Raising a lower bound with T1 and T2 operators, a few at a time: 5 electrons in 5 orbitals of the radical [CH2]C(C)=N with its C2–N bond stretched to 2.40 Å

The radical C₃H₆N (SMILES [CH2]C(C)=N, with its heavy atoms numbered from the left), with its C2–N bond stretched from 1.30 to 2.40 Å. Bond lengths in Å: N–H10 1.02. We keep 5 electrons in 5 localized ROHF/cc-pVDZ orbitals of the doublet, and freeze the other 26. Filled in the mean field: 1 = σ(N–H10), 2 = σ(C2–N). Half filled: 3 = p(N). Empty: 4 = σ*(C2–N), 5 = σ*(N–H10).

Let a_p and b_p remove an up and a down electron from orbital p, and E_pq = a_p†a_q + b_p†b_q. Then H = Σ h_pq E_pq + ½ Σ (pq|rs) (E_pq E_rs − δ_qr E_ps) is defined by these rounded integrals, with h_pq = h_qp and (pq|rs) = (qp|rs) = (rs|pq). Any others are set to zero. That can drop small repulsion integrals, apart from their mean field, which we add to h. With that and the rounding, this H is only a model of the active space. Energies are in millihartree.
h11 = −2950, h22 = −2066, h33 = −2450, h44 = −1768, h55 = −1860, h12 = −54, h14 = 32, h15 = −336, h24 = 493, h25 = −16, h45 = 15
(11|11) = 783, (11|22) = 404, (11|33) = 578, (11|44) = 385, (11|55) = 677, (22|22) = 468, (22|33) = 437, (22|44) = 468, (22|55) = 373, (33|33) = 688, (33|44) = 422, (33|55) = 528, (44|44) = 513, (44|55) = 358, (55|55) = 652
(12|12) = 26, (13|13) = 52, (14|14) = 22, (15|15) = 166, (23|23) = 20, (24|24) = 177, (25|25) = 14, (34|34) = 18, (35|35) = 27, (45|45) = 15
(11|12) = −6, (11|15) = 58, (11|24) = −162, (11|25) = 17, (11|45) = 3, (22|12) = 21, (22|14) = −16, (22|15) = 80, (22|24) = −27, (22|25) = −2, (33|12) = 6, (33|14) = −4, (33|15) = 144, (33|24) = −175, (33|25) = −3, (33|45) = 13, (44|12) = 15, (44|14) = −12, (44|15) = 86, (44|24) = 14, (44|25) = −4, (44|45) = 3, (55|12) = −10, (55|14) = 3, (55|15) = 18, (55|24) = −145, (55|25) = 14, (55|45) = 7
(12|14) = −24, (12|15) = 12, (12|24) = −2, (12|25) = 12, (12|45) = −15, (13|23) = 7, (13|34) = −6, (13|35) = 31, (14|15) = −6, (14|25) = −13, (14|45) = 15, (15|24) = −58, (15|25) = −11, (15|45) = 7, (23|34) = −18, (23|35) = 3, (24|25) = −3, (24|45) = −6, (25|45) = −13, (34|35) = −3

E₀ is the lowest energy of this finite-basis H for N↑ = 3 up and N↓ = 2 down electrons. Write u_p = a_p†a_p and d_p = b_p†b_p for the occupations. ⟨H⟩ is linear in the moments, the expectation values of normal-ordered products, which make up the reduced density matrices (RDMs). As H is real, we can take the state to be real, so that a product and its adjoint have the same moment. Minimizing ⟨H⟩ over all values of the moments that meet a chosen set of necessary conditions is a semidefinite program, and gives a lower bound (the variational 2-RDM method, or bootstrap).

The N-representability conditions that we impose are:
- Sum rules: ⟨(N↑ − 3)X⟩ = ⟨(N↓ − 2)X⟩ = 0, where X is 1, a_p†a_q or b_p†b_q.
- The square O†O has ⟨O†O⟩ ≥ 0 for every real combination O of the operators in a chosen basis, so that their moment matrix ⟨A†B⟩ is positive semidefinite. It has a block for each way of changing N↑ and N↓: a†a (with b†b and 1), a†b, b†a, aa, ba, bb, a†a†, a†b†, b†b†, a, b, a† and b†. Complete blocks give the P (pair), Q (hole pair) and G (particle–hole) conditions.

For a cubic operator O, the three-body terms cancel in the anticommutator {O†, O} = O†O + OO†, which we take as its square. So ⟨{O†, O}⟩ ≥ 0 is one more condition on the same moments (Erdahl). Cubic operators in the basis get blocks of their own, with entries ⟨{A†, B}⟩. The blocks are a†aa (with b†ba), b†bb (with a†ba), a†bb and b†aa, which if complete give the T2 condition, and aaa, baa, bba and bbb, which give T1.

This H is small enough to diagonalize, so we do that first. To make a trial state, we take the main kets of the exact lowest state, and optimize and round their amplitudes. This trial state, which we don't normalize, gives an upper bound. In its kets, pq creates the singlet pair a_p†b_q† + a_q†b_p†, pp creates a_p†b_p†, and a lone p creates a_p†.
ψ = 500|11 22 3⟩ − 149|11 44 3⟩ − 72|11 34 2⟩ − 44|22 55 3⟩ − 23|11 24 3⟩ + 22|22 35 1⟩ + 14|44 55 3⟩ − 11|12 45 3⟩ + 10|15 22 3⟩ + 8|11 45 3⟩ + 7|34 55 2⟩ − 7|35 44 1⟩ + 5|15 24 3⟩ + 4|11 35 2⟩ − 4|12 55 3⟩ − 4|22 44 3⟩ − 3|11 55 3⟩ + 3|22 45 3⟩ + 3|24 55 3⟩ − 2|12 44 3⟩ − 2|14 55 3⟩ − 2|15 44 3⟩ − 2|22 34 1⟩ + |25 44 3⟩
Its energy is U ≈ −7788.195, and its correlation energy, counted from its first ket, is 79. The orbitals hold 1.98, 1.81, 1.00, 0.19 and 0.02 electrons. By the gap we mean U minus the lower bound, and by a gain or loss a rise or fall of the lower bound. We also use E₀ to judge our progress and decide when to stop.

We start with every linear and quadratic operator in the basis. The bound is then −7790.665.

At each step we look for single operators or small groups that would rule out the current minimizer, and shortlist them, mainly by cheap estimates that use ψ. We try each candidate by solving again, and keep the one that raises the bound most per operator. Those that we show or work through are picked afterwards: the winner, and a sample that favours large gains and violations. Choices are made before rounding, and ties or very near ties are broken arbitrarily. Gains, losses and computed bounds follow from the rounded gaps, so a very small gain or loss shows as zero. Moments, matrix entries, weights and other diagnostics are each rounded from unrounded values, so they can disagree in the last digits, or show as zero when small. Numbers are computed in floating point unless they are called proved. Proved bounds are rounded outwards, and the windows between them come from the printed numbers, as do percentages. By the minimizer we mean the optimal moments, taken near their analytic centre if they aren't unique.

The dual solution is a certificate: it writes ⟨H⟩ as the bound plus nonnegative terms, such as weighted squares. A term's slack is its value in ψ, so the slacks add up to the gap and show where the bound, or ψ, falls short. In a tight certificate, an operator's square can therefore have a large weight only if the operator nearly annihilates ψ. A certificate's split into squares isn't unique, so squares that we quote in different places can come from different splits.

Step 1. The gap is 2.470. We try 36 candidates, and show 5.
Slack in each block or other part of the certificate, leaving out any that rounds to zero: a†a 1.41, a†b 0.42, b†a 0.10, ba 0.25, bb 0.07, a†a† 0.03, a†b† 0.19.
Terms with most slack, taking at most one from each block: the square of b1†b2 + 0.98 a4†a5 + 0.77 u2 − 1.93 + … with weight 47 has 0.6; the square of a1†b1 + 0.96 a5†b5 + 0.62 a1†b5 + 0.09 a2†b2 + … with weight 167 has 0.27.
Gains from some candidates: a4†b5a1, a4†b1a5 and b2†b5b1 → 0.101; a1†b5b1 and a3†b3b1 → 0.123; b3†a5a3, b5†a4a1 and b5†a5a1 → 0.159; b1a3a1, b3a5a1 and b5a5a3 → 0.151; b2a5a1 and b1a5a4 → 0.072.
A larger group can help where its members can't. So when progress is slow, we may also add many of a block's operators at once, and repeatedly drop those that the certificate needs least. Of the groups along the way that are small enough for one step (never over 14) and keep over 15% of the gain that the pruning starts with, we take the one that gains most per operator. Blocks that are hardly violated or lack fewer than four operators are left out. A dash means that the operators added gain too little to be worth pruning, or that pruning left no such group. In blocks a†aa and b†bb the pruning starts from only 64 of the missing operators.
block | lowest eigenvalue if complete | missing operators | gain from all | group left by pruning | its gain | per operator
a†aa | −0.0064 | 175 | 2.370 | u2a1, a2†a4a1, a2†a5a4, u4a1, a4†a5a2, u5a1, d1a1, b1†b5a1, d2a1, b2†b4a1, b2†b4a5, d4a1, b4†b2a5, b5†b1a5 | 0.416 | 0.030
b†bb | −0.0066 | 175 | 2.368 | u1b5, a1†b1a5, a2†b1a4, a3†b3a1, u3b5, a4†b5a2, u4b5, a5†b5a1, d1b5, b2†b4b1, b4†b2b1, b4†b5b2, d4b5 | 0.339 | 0.026
a†bb | −0.0033 | 50 | 0.962 | a1†b5b1, a3†b3b1, a3†b5b3, a4†b5b2, a5†b5b1 | 0.301 | 0.060
b†aa | −0.0031 | 50 | 0.926 | b1†a5a1, b2†a4a1, b3†a3a1, b3†a5a3, b5†a5a1 | 0.381 | 0.076
baa | −0.0041 | 50 | 1.977 | b5a2a1, b1a4a1, b5a4a1, b2a5a1, b2a4a2, b1a5a2, b5a5a2, b1a5a4, b5a5a4 | 0.901 | 0.100
bba | −0.0042 | 50 | 1.870 | b2b1a1, b4b1a1, b5b2a1, b5b4a1, b4b1a4, b5b1a4, b4b2a4, b2b1a5, b4b1a5, b5b2a5 | 0.880 | 0.088
We keep b5a2a1, b1a4a1, b5a4a1, b2a5a1, b2a4a2, b1a5a2, b5a5a2, b1a5a4 and b5a5a4.

If a square averages to −v at the minimizer, forcing it up to zero should raise the bound by about kv²/2, where k is its stiffness. A new operator often gains more than that, since it allows other squares too. One extra solve gives the stiffness of every square: 1/k = gᵀ(∇²Φ)⁻¹g, where g is the gradient of that average with respect to the independent moments, and Φ = −μ Σ log det is the interior-point solver's barrier, summed over the blocks and scalar inequalities, at the central path's point with μ = gap/200.

Step 2. The gap is 1.569. We try 29 candidates, and show 9.
Terms with most slack: the square of b2†b4 + 0.98 a2†a4 + 0.9 d4 − 1.79 + … with weight 174 has 0.28; the square of b5a4a1 + b1a5a2 − 0.88 b5a2a1 + 0.87 b1a5a4 + … with weight 91 has 0.14.
The minimizer has ⟨u4⟩ = 0.1042 (0.1011 in ψ). For A = b2a4a2, B = b1a5a2, C = b1a4a2 and D = b1a4a1,
⟨{A†, A}⟩ = 1 − ⟨u2⟩ − ⟨u4⟩ − ⟨d2⟩ + ⟨u2u4⟩ + ⟨u2d2⟩ + ⟨u4d2⟩ = 0.000547
⟨{A†, B}⟩ = ⟨a4†b2†b1a5⟩ = 0.00085, ⟨{B†, B}⟩ = 1 − ⟨u2⟩ − ⟨u5⟩ − ⟨d1⟩ + ⟨u2u5⟩ + ⟨u2d1⟩ + ⟨u5d1⟩ = 0.00307
⟨{A†, C}⟩ = −⟨b1†b2⟩ + ⟨u2b1†b2⟩ + ⟨u4b1†b2⟩ = −0.00190, ⟨{B†, C}⟩ = −⟨a4†a5⟩ + ⟨u2a4†a5⟩ + ⟨d1a4†a5⟩ = −0.00370, ⟨{C†, C}⟩ = 1 − ⟨u2⟩ − ⟨u4⟩ − ⟨d1⟩ + ⟨u2u4⟩ + ⟨u2d1⟩ + ⟨u4d1⟩ = 0.0201
⟨{A†, D}⟩ = ⟨a1†b1†b2a2⟩ = 0.00630, ⟨{B†, D}⟩ = ⟨a1†a4†a5a2⟩ = 0.0136, ⟨{C†, D}⟩ = −⟨a1†a2⟩ + ⟨u4a1†a2⟩ + ⟨d1a1†a2⟩ = −0.0001, ⟨{D†, D}⟩ = 1 − ⟨u1⟩ − ⟨u4⟩ − ⟨d1⟩ + ⟨u1u4⟩ + ⟨u1d1⟩ + ⟨u4d1⟩ = 0.1059
So O = A + 0.4B + 0.2C − 0.11D has ⟨{O†, O}⟩ = −0.00013, against 0.0011 in ψ.
Adding b1a4a2 would give the enlarged matrix the lowest eigenvalue −0.00054, whose eigenvector's square has stiffness 130000, which suggests a gain of 0.019. It gains 0.052.
Other candidates:
add | lowest eigenvector of the enlarged matrix | eigenvalue −v | eigenvector's square in ψ | k | kv²/2 | gain
a4†b5b1 | a4†b5b1 | −0.000089 | 0.00040 | 57000 | <0.001 | 0.001
b1a2a1 | 0.7 b5a2a1 − 0.6 b5a4a1 + 0.2 b2a5a1 + 0.04 b1a2a1 + … | −0.00065 | 0.00042 | 220000 | 0.046 | 0.061
b1a2a1, b2a2a1, b4a5a1 | 0.7 b4a5a1 + 0.6 b5a4a1 − 0.4 b5a2a1 − 0.2 b2a5a1 + … | −0.0018 | 0.00016 | 110000 | 0.18 | 0.239
b4a5a1 | 0.8 b4a5a1 − 0.4 b2a5a1 + 0.2 b5a4a1 + 0.2 b1a5a4 + … | −0.00083 | 0.00084 | 89000 | 0.031 | 0.036
b3a3a2 | 0.7 b3a3a2 − 0.6 b5a2a1 + 0.4 b1a5a2 + 0.1 b2a4a2 + … | −0.00048 | 0.00018 | 76000 | 0.009 | 0.021
b3a4a3 | 0.8 b3a4a3 + 0.4 b5a4a1 − 0.3 b1a5a4 + 0.1 b1a5a2 + … | −0.00081 | 0.000082 | 76000 | 0.025 | 0.031
b3a5a3 | 0.8 b1a5a4 − 0.5 b3a5a3 + 0.3 b1a5a2 + 0.2 b5a4a1 + … | −0.00035 | 0.00013 | 31000 | 0.002 | 0.006
b5b1a3, b5b3a5 | b5b1a3 + 0.05 b5b3a5 | −0.00078 | 0.00085 | 56000 | 0.017 | 0.019
We keep b1a2a1, b2a2a1 and b4a5a1. To see why b5a4a1 and b1a2a1 go together, note that b5a4a1|12 45 3⟩ = −b1a2a1|11 22 3⟩ and b5a4a1|15 24 3⟩ = b1a2a1|11 22 3⟩. In ψ, |12 45 3⟩, |15 24 3⟩ and |11 22 3⟩ have amplitudes −11, 5 and 500, so they cancel in b5a4a1 − 0.032 b1a2a1. Its square averages to 0.0015 in ψ, against 0.0025 for b5a4a1 alone. The new certificate has b1a2a1 in the square of b5a2a1 − 0.97 b1a5a4 − 0.94 b5a4a1 − 0.63 b4a5a1 + 0.04 b1a2a1 + …, with weight 87, and its cross terms with b1a2a1 supply −4.7 of the coefficient −26 of ⟨a2†b1†b4a5⟩ in ⟨H⟩.

Step 3. The gap is 1.330. We try 27 candidates, and show 8.
Slack by part: a†a 0.51, a†b 0.23, b†a 0.08, ba 0.09, bb 0.01, a†a† 0.06, a†b† 0.16, baa 0.19.
(a) The minimizer has ⟨u4⟩ = 0.1040 (0.1011 in ψ). For A = b4a4a2, B = b1a5a4 and C = b5a5a4,
⟨{A†, A}⟩ = 1 − ⟨u2⟩ − ⟨u4⟩ − ⟨d4⟩ + ⟨u2u4⟩ + ⟨u2d4⟩ + ⟨u4d4⟩ = 0.0003
⟨{A†, B}⟩ = −⟨a2†b4†b1a5⟩ = −0.00082, ⟨{B†, B}⟩ = 1 − ⟨u4⟩ − ⟨u5⟩ − ⟨d1⟩ + ⟨u4u5⟩ + ⟨u4d1⟩ + ⟨u5d1⟩ = 0.0009
⟨{A†, C}⟩ = −⟨a2†b4†b5a5⟩ = 0.000, ⟨{B†, C}⟩ = −⟨b1†b5⟩ + ⟨u4b1†b5⟩ + ⟨u5b1†b5⟩ = 0.019, ⟨{C†, C}⟩ = 1 − ⟨u4⟩ − ⟨u5⟩ − ⟨d5⟩ + ⟨u4u5⟩ + ⟨u4d5⟩ + ⟨u5d5⟩ = 0.89
So O = A + 0.9B − 0.02C has ⟨{O†, O}⟩ = −0.00078, against 0.00015 in ψ.
Adding b4a4a2 would give eigenvalue −0.00073 and stiffness 180000, so we expect 0.048. It gains 0.068.
(b) The minimizer has ⟨d3⟩ = 0.0226 (0.0203 in ψ). For A = b3a3a1 and B = b5a2a1,
⟨{A†, A}⟩ = 1 − ⟨u1⟩ − ⟨u3⟩ − ⟨d3⟩ + ⟨u1u3⟩ + ⟨u1d3⟩ + ⟨u3d3⟩ = −0.0004
⟨{A†, B}⟩ = ⟨a2†b5†b3a3⟩ = −0.0007, ⟨{B†, B}⟩ = 1 − ⟨u1⟩ − ⟨u2⟩ − ⟨d5⟩ + ⟨u1u2⟩ + ⟨u1d5⟩ + ⟨u2d5⟩ = 0.0008
So O = A + 0.4B has ⟨{O†, O}⟩ = −0.00083, against 0.00012 in ψ.
Adding b3a3a1 would give eigenvalue −0.0010 and stiffness 14000, so we expect 0.007. It gains 0.010.
(c) The minimizer has ⟨u4d5⟩ = 0.0042 (0.0026 in ψ) and ⟨u4d1⟩ = 0.1005 (0.0989 in ψ). For A = a4†b5b1,
⟨{A†, A}⟩ = ⟨u4⟩ − ⟨u4d1⟩ − ⟨u4d5⟩ + ⟨d1d5⟩ = −0.00012
So O = A has ⟨{O†, O}⟩ = −0.00012, against 0.00040 in ψ.
Adding a4†b5b1 would give eigenvalue −0.00012 and stiffness 57000, so we expect less than 0.001. It gains 0.000.
Gains from other candidates: a5†b3a3 → 0.009; b4a4a1 → 0.016; b5a5a1 → 0.014; b5a4a2 → 0.010; b3b1a1, b5b1a3 and b5b3a5 → 0.061.
We keep b4a4a2, which takes three electrons from σ(C2–N) and σ*(C2–N).

Step 4. The gap is 1.262. We try 27 candidates, and show 8.
(a) The minimizer has ⟨u4d1⟩ = 0.1007 (0.0989 in ψ) and ⟨u4d5⟩ = 0.0043 (0.0026 in ψ). For A = a4†b5b1,
⟨{A†, A}⟩ = ⟨u4⟩ − ⟨u4d1⟩ − ⟨u4d5⟩ + ⟨d1d5⟩ = −0.00024
So O = A has ⟨{O†, O}⟩ = −0.00024, against 0.00040 in ψ.
Adding a4†b5b1 would give eigenvalue −0.00024 and stiffness 64000, so we expect 0.002. It gains 0.002.
(b) The minimizer has ⟨u4⟩ = 0.1042 (0.1011 in ψ) and ⟨d3⟩ = 0.0225 (0.0203 in ψ). For A = b3a4a3,
⟨{A†, A}⟩ = 1 − ⟨u3⟩ − ⟨u4⟩ − ⟨d3⟩ + ⟨u3u4⟩ + ⟨u3d3⟩ + ⟨u4d3⟩ = −0.00058
So O = A has ⟨{O†, O}⟩ = −0.00058, against 0 in ψ.
Adding b3a4a3 would give eigenvalue −0.0010 and stiffness 99000, so we expect 0.050. It gains 0.058.
Gains from other candidates: a5†b3a3 → 0.013; a3†b4b2 → 0.001; b3a3a1 → 0.008; b4a5a2 → 0.015; b3b1a1, b5b1a3 and b5b3a5 → 0.072; b3b1a3 → 0.015.
We keep b3a4a3, which takes three electrons from p(N) and σ*(C2–N).

Step 5. The gap is 1.204. We try 27 candidates, and show 6.
Gains from some candidates: a5†b3a3 → 0.009; a3†b4b2 → 0.001; b3a3a1 → 0.014; b1a4a2 → 0.037; b3b1a1, b5b1a3 and b5b3a5 → 0.065; b3b1a3 → 0.016.
We again add many operators at once and prune them. In blocks a†aa and b†bb the pruning starts from only 64 of the missing operators.
block | lowest eigenvalue if complete | missing operators | gain from all | group left by pruning | its gain | per operator
a†aa | −0.0035 | 175 | 1.105 | u2a1, u3a1, u5a1, b1†b2a4, b1†b4a4, d2a1, b2†b5a4, b3†b5a3, d4a1, b5†b4a4 | 0.028 | 0.0028
b†bb | −0.0034 | 175 | 1.103 | – | – | –
a†bb | −0.0023 | 50 | 0.210 | a1†b5b1, a1†b5b4, a2†b2b1, a2†b5b2, a3†b3b1, a3†b5b3, a4†b2b1, a4†b4b1, a4†b5b1, a4†b5b4, a5†b2b1, a5†b4b1, a5†b5b1, a5†b5b2 | 0.116 | 0.0083
b†aa | −0.0014 | 50 | 0.258 | b1†a5a1, b2†a2a1, b2†a5a2, b2†a5a4, b3†a3a1, b3†a5a3, b4†a4a1, b4†a5a4, b5†a4a1, b5†a5a1 | 0.082 | 0.0082
baa | −0.0022 | 36 | 0.711 | b4a2a1, b2a4a1, b4a4a1, b1a5a1, b5a5a1, b2a5a2, b4a5a2, b2a5a4, b4a5a4 | 0.461 | 0.051
bba | −0.0024 | 50 | 0.703 | b5b1a1, b4b1a2, b4b2a2, b5b2a2, b5b4a2, b5b1a3, b2b1a4, b4b1a4, b4b2a4, b5b2a4, b5b4a4, b2b1a5, b5b1a5, b5b3a5 | 0.190 | 0.014
We keep b4a2a1, b2a4a1, b4a4a1, b1a5a1, b5a5a1, b2a5a2, b4a5a2, b2a5a4 and b4a5a4.

Step 6. The gap is 0.743. We try 14 candidates, and show 6.
Terms with most slack: the square of a1†a5 − 0.51 a2†a4 + 0.5 b1†b5 − 0.35 b2†b4 + … with weight 339 has 0.12; the square of a2†b4 + 0.72 a2†b5 − 0.72 a5†b5 − 0.62 a4†b4 + … with weight 71 has 0.09.
The minimizer has ⟨u5⟩ = 0.0125 (0.0119 in ψ) and ⟨d1d5⟩ = 0.00051 (0.00081 in ψ). For A = b5b1a5,
⟨{A†, A}⟩ = 1 − ⟨u5⟩ − ⟨d1⟩ − ⟨d5⟩ + ⟨u5d1⟩ + ⟨u5d5⟩ + ⟨d1d5⟩ = −0.00009
So O = A has ⟨{O†, O}⟩ = −0.000090, against 0.00020 in ψ.
Adding b5b1a5 would give eigenvalue −0.000090 and stiffness 320000, so we expect 0.001. It gains 0.002.
Other candidates:
add | eigenvector | −v | in ψ | k | kv²/2 | gain
a2†b5b1, a4†b5b1 | a4†b5b1 − 0.3 a2†b5b1 | −0.00036 | 0.00049 | 100000 | 0.006 | 0.007
b3a3a1 | 0.5 b3a3a1 + 0.5 b5a2a1 + 0.4 b5a5a1 − 0.3 b3a4a3 + … | −0.00044 | 0.000030 | 48000 | 0.005 | 0.025
b1a4a2 | 0.7 b1a5a2 + 0.4 b2a5a1 − 0.3 b2a5a2 + 0.2 b1a4a2 + … | −0.00042 | 0.000075 | 240000 | 0.021 | 0.044
b3b1a1, b5b1a3, b5b3a5 | b5b1a3 + 0.1 b3b1a1 + 0.03 b5b3a5 | −0.0012 | 0.00043 | 82000 | 0.059 | 0.071
b5b1a3, b5b3a5 | b5b1a3 + 0.05 b5b3a5 | −0.00074 | 0.00083 | 81000 | 0.022 | 0.027
We keep b1a4a2, which takes three electrons from σ(N–H10), σ(C2–N) and σ*(C2–N).

Step 7. The gap is 0.699. We try 14 candidates, and show 4.
Slack by part: a†a 0.23, a†b 0.22, b†a 0.06, ba 0.03, bb 0.01, a†a† 0.02, a†b† 0.05, baa 0.08.
Gains from some candidates: a2†b5b1, a4†b5b1 and a5†b5b2 → 0.018; b3a3a2 → 0.016; b3b1a1, b5b1a3 and b5b3a5 → 0.068; b3b1a3 and b4b3a3 → 0.007.
We again add many operators at once and prune them. In blocks a†aa and b†bb the pruning starts from only 64 of the missing operators.
block | lowest eigenvalue if complete | missing operators | gain from all | group left by pruning | its gain | per operator
a†aa | −0.0020 | 175 | 0.603 | – | – | –
b†bb | −0.0019 | 175 | 0.602 | – | – | –
a†bb | −0.0012 | 50 | 0.201 | a1†b5b1, a2†b2b1, a2†b5b2, a2†b5b4, a3†b3b1, a3†b5b3, a4†b2b1, a4†b4b1, a4†b5b4, a5†b2b1, a5†b5b1 | 0.106 | 0.010
b†aa | −0.00075 | 50 | 0.127 | b1†a5a1, b2†a2a1, b2†a5a2, b3†a3a1, b3†a5a3, b4†a5a4, b5†a5a1 | 0.039 | 0.0056
baa | −0.0012 | 26 | 0.206 | b2a3a1, b3a4a1, b1a3a2, b3a5a2, b4a4a3, b5a4a3, b5a5a3 | 0.048 | 0.0069
bba | −0.0017 | 50 | 0.406 | b3b1a1, b5b1a3, b5b3a5 | 0.068 | 0.023
We keep b3b1a1, b5b1a3 and b5b3a5.

Step 8. The gap is 0.631. We try 26 candidates, and show 7.
The minimizer has ⟨u4⟩ = 0.1031 (0.1011 in ψ) and ⟨d3⟩ = 0.0215 (0.0203 in ψ). For A = b3a4a3 and B = b3a3a1,
⟨{A†, A}⟩ = 1 − ⟨u3⟩ − ⟨u4⟩ − ⟨d3⟩ + ⟨u3u4⟩ + ⟨u3d3⟩ + ⟨u4d3⟩ = 0.00002
⟨{A†, B}⟩ = ⟨a1†a4⟩ − ⟨u3a1†a4⟩ − ⟨d3a1†a4⟩ = 0.00026, ⟨{B†, B}⟩ = 1 − ⟨u1⟩ − ⟨u3⟩ − ⟨d3⟩ + ⟨u1u3⟩ + ⟨u1d3⟩ + ⟨u3d3⟩ = 0.00017
So O = A − 0.7B has ⟨{O†, O}⟩ = −0.00026, against 0 in ψ.
Adding b3a3a1 would give eigenvalue −0.00040 and stiffness 42000, so we expect 0.003. It gains 0.012.
Other candidates:
add | eigenvector | −v | in ψ | k | kv²/2 | gain
b3a3a2 | 0.7 b3a4a3 + 0.6 b3a3a2 − 0.4 b2a4a2 + 0.1 b4a2a1 + … | −0.00021 | 0.000009 | 210000 | 0.005 | 0.011
b5a4a2 | 0.7 b3a4a3 + 0.5 b5a4a2 − 0.3 b2a5a4 − 0.3 b4a2a1 + … | −0.00026 | 0.000030 | 52000 | 0.002 | 0.011
b4b1a1, b5b2a1 | b5b2a1 − 0.1 b4b1a1 | −0.00068 | 0.00063 | 10000 | 0.002 | 0.001
b3b1a2 | b5b1a3 + 0.1 b3b1a1 + 0.1 b3b1a2 + 0.03 b5b3a5 | −0.00033 | 0.00021 | 830000 | 0.045 | 0.041
b5b2a3 | b5b1a3 + 0.2 b3b1a1 − 0.04 b5b2a3 + 0.03 b5b3a5 | −0.000045 | 0.00043 | 2200000 | 0.002 | 0.004
b5b3a4 | b5b1a3 + 0.1 b3b1a1 + 0.03 b5b3a5 − 0.012 b5b3a4 | −0.00012 | 0.00048 | 1100000 | 0.008 | 0.012
We keep b3b1a2, which takes three electrons from σ(N–H10), σ(C2–N) and p(N). The new certificate has b3b1a2 in the square of b5b1a3 + 0.15 b3b1a1 + 0.11 b3b1a2 + 0.03 b5b3a5, with weight 157, and its cross terms with b3b1a2 supply 5.0 of the coefficient 12 of ⟨d3a1†a2⟩ in ⟨H⟩.

With 28 operators added, the bound is −7788.785 and the gap is 0.590. We stop here to keep the program small.

To judge what completing one block would gain, we can add up kv²/2 over the negative eigenvectors that it would have at the last minimizer:
block | lowest eigenvalue | Σ kv²/2 | gain
a†aa | −0.0019 | 0.53 | 0.494
b†bb | −0.0018 | 0.64 | 0.493
a†bb | −0.0012 | 0.077 | 0.114
b†aa | −0.00062 | 0.057 | 0.075
aaa | 0 | 0 | 0.000
baa | −0.0011 | 0.065 | 0.134
bba | −0.0017 | 0.17 | 0.297
bbb | 0 | 0 | 0.000
Completing every cubic block would leave a gap of 0.077.

To see which of the first 7 choices still matter, we take each out of the final basis in turn:
operators | gain when added | loss if removed now
b5a2a1, b1a4a1, b5a4a1, b2a5a1, b2a4a2, b1a5a2, b5a5a2, b1a5a4, b5a5a4 | 0.901 | 1.319
b1a2a1, b2a2a1, b4a5a1 | 0.239 | 0.278
b4a4a2 | 0.068 | 0.147
b3a4a3 | 0.058 | 0.054
b4a2a1, b2a4a1, b4a4a1, b1a5a1, b5a5a1, b2a5a2, b4a5a2, b2a5a4, b4a5a4 | 0.461 | 0.456
b1a4a2 | 0.044 | 0.039
b3b1a1, b5b1a3, b5b3a5 | 0.068 | 0.109

Call an orbital full if it holds over 1.5 electrons in ψ, empty if under 0.5, and otherwise half-full. This is what the bound loses when a whole class of operators is taken out of the basis, leaving aside the constant and any linear operators:
takes electrons from | puts them into | operators | loss
full, full, full | – | 2 | 0.239
empty, full, full | – | 10 | 1.194
empty, empty, full | – | 9 | 1.190
empty, half-full, half-full | – | 1 | 0.054
empty, empty, empty | – | 2 | 0.283
full, full, half-full | – | 2 | 0.085
empty, full, half-full | – | 1 | 0.109
empty, empty, half-full | – | 1 | 0.092

The sum-of-squares certificate for the conditions that we chose, rounded to rational numbers and verified in exact arithmetic, proves E₀ ≥ −7788.785. These are some of its main squares:
weight | operator | slack
284 | a2†b4 − 0.27 a4†b2 − 0.26 a4†b4 − 0.21 a5†b5 + … | 0.08
265 | a1†a5 − 0.6 a2†a4 + 0.47 b1†b5 − 0.41 b2†b4 + … | 0.12
107 | u2 + 0.98 u4 + 0.98 d4 − 2.42 + … | 0.05
335 | b1a5a4 − 0.64 b5a2a1 − 0.28 b5a4a1 − 0.13 b2a4a2 + … | 0.02
293 | b5a4a1 + 0.47 b1a5a2 − 0.27 b5a2a1 + 0.22 b4a5a1 + … | 0.02
194 | b1a5a2 − 0.51 b2a4a1 − 0.26 b3a4a3 + 0.23 b5a2a1 + … | 0.01
Note that a2†b4|11 44 3⟩ = −a4†b2|11 22 3⟩. These kets have amplitudes −149 and 500 in ψ, so they cancel in a2†b4 − 0.3 a4†b2. Its square averages to 0.00075 in ψ, against 0.080 for a2†b4 alone.
Since b5a4a1 takes an electron from the nearly empty σ*(N–H10), and its adjoint puts an electron into the nearly full σ(N–H10), both nearly annihilate ψ, and its square averages to only 0.0025 there.
Since b1a5a2 takes an electron from the nearly empty σ*(N–H10), and its adjoint puts an electron into the nearly full σ(N–H10), both nearly annihilate ψ, and its square averages to only 0.0024 there.

With the trial state, we have proved −7788.785 ≤ E₀ ≤ −7788.194, a window of 0.591, or 0.75% of ψ's correlation energy. Our earlier diagonalization gave E₀ ≈ −7788.249, so the lower bound is off by 0.536 and the upper by 0.055.